The one-dimensional soft-Coulomb model of H₂

Two electrons on a continuous line repel by w(r) = 1/√(r² + 1), in atomic units. Fixed nuclei of charges 1 and 1 at x = −2 and 2 attract each with v(x) = −1/√((x + 2)² + 1) − 1/√((x − 2)² + 1). E is the lowest singlet, and E′ the second singlet. Nuclear repulsion is not included.

Bounds, including those on v and orbital energies, are rounded outwards (lower ones down, upper ones up). Gaps come from the printed numbers.

Cutting the line at ±16 with Neumann conditions can only lower E, and v ≥ −0.127 outside. With one or two electrons out there, their repulsion dropped and the rest bounded as below, the energy is at least −0.993 − 0.127 = −1.120 or −2 × 0.127 = −0.254. So a lower bound for |x| < 16 holds on the whole line, up to −1.120.

At the nuclei, v(2) = −1/√17 − 1 = −1.243. Inside the cuts, orbitals 1 to 5 have energies of at least −0.993, −0.857, −0.508, −0.342, −0.237. Dropping w gives E ≥ −2 × 0.993 = −1.986.

A preliminary trial state gives E ≤ −1.59. Bazley's inequality w ≥ P[P(w + c)⁻¹P]⁻¹P − c holds for any projection P and shift c > 0. If P keeps the orbital products with energy under the cutoff −1.59 + c, all others stay at or above −1.59, and a finite matrix gives the bound. For the orbitals (1,1) alone, ⟨w⟩ ≈ 0.539 would become 1/1.536 − 0.2 ≈ 0.451 at c = 0.2. The cutoff −1.39 keeps (1,1), (1,2), (1,3) and (2,2), where 1/(w + 0.2) ≈ [[1.536, 0, −0.273, −0.436], [0, 1.242, 0, 0], [−0.273, 0, 1.755, 0.365], [−0.436, 0, 0.365, 1.743]]. From unrounded entries and orbital energies, H becomes [[−1.474, 0, 0.077, 0.161], [0, −1.243, 0, 0], [0.077, 0, −1.096, −0.107], [0.161, 0, −0.107, −1.276]], which gives −1.594. The best trial state's main configurations in the first eight orbitals have these uncertified weights.
orbitals | energy | in that matrix's lowest state | in the best trial state
(1,1) | −2 × 0.993 = −1.986 | 0.6913 | 0.6854
(2,2) | −2 × 0.857 = −1.714 | 0.2526 | 0.2561
(1,3) | −0.993 − 0.508 = −1.501 | 0.0561 | 0.0575
(1,5) | −0.993 − 0.237 = −1.230 | left out | 0.0004
(3,3) | −2 × 0.508 = −1.016 | left out | 0.0002
all others | – | under 0.0005 | 0.0004

Rayleigh–Ritz with walls at ±16 gives upper bounds, and gaps are relative to w's effect, 0.393.
c | cutoff | Neumann states | lower | upper | gap | time
0.2 | −1.39 | 4 | −1.5937 | −1.5921 | 0.41% | 20 ms
0.5 | −1.09 | 12 | −1.59322 | −1.59259 | 0.16% | 30 ms
1 | −0.59 | 31 | −1.59311 | −1.59296 | 0.038% | 30 ms
2 | 0.41 | 117 | −1.593064 | −1.593029 | 0.0089% | 40 ms
5 | 3.41 | 373 | −1.5930535 | −1.5930501 | 0.00087% | 0.12 s
So −1.5930535 ≤ E ≤ −1.5930501. Removing one electron leaves H₂⁺ in [−0.99227, −0.99226], costing 0.6007801 to 0.6007935.

The same method encloses the other state.
state | bound without w (inside the cuts) | main orbitals and weight | lower | upper | minus E
second singlet | −1.850 | (1,2), 69% | −1.2780939 | −1.2780919 | [0.3149562, 0.3149616]

Moving the two nuclei gives:
distance | nuclear repulsion | that plus E | E′ − E
3 | w(3) = 0.3162 | [−1.38472, −1.38471] | [0.31739, 0.31742]
3.5 | w(3.5) = 0.2747 | [−1.36344, −1.36342] | [0.31054, 0.31058]
4 | w(4) = 0.24253563 | [−1.3505179, −1.3505144] | [0.3149562, 0.3149616]
4.5 | w(4.5) = 0.2169 | [−1.34381, −1.34380] | [0.32579, 0.32582]
5.5 | w(5.5) = 0.1789 | [−1.33953, −1.33952] | [0.35209, 0.35213]
The total rises at each step outwards.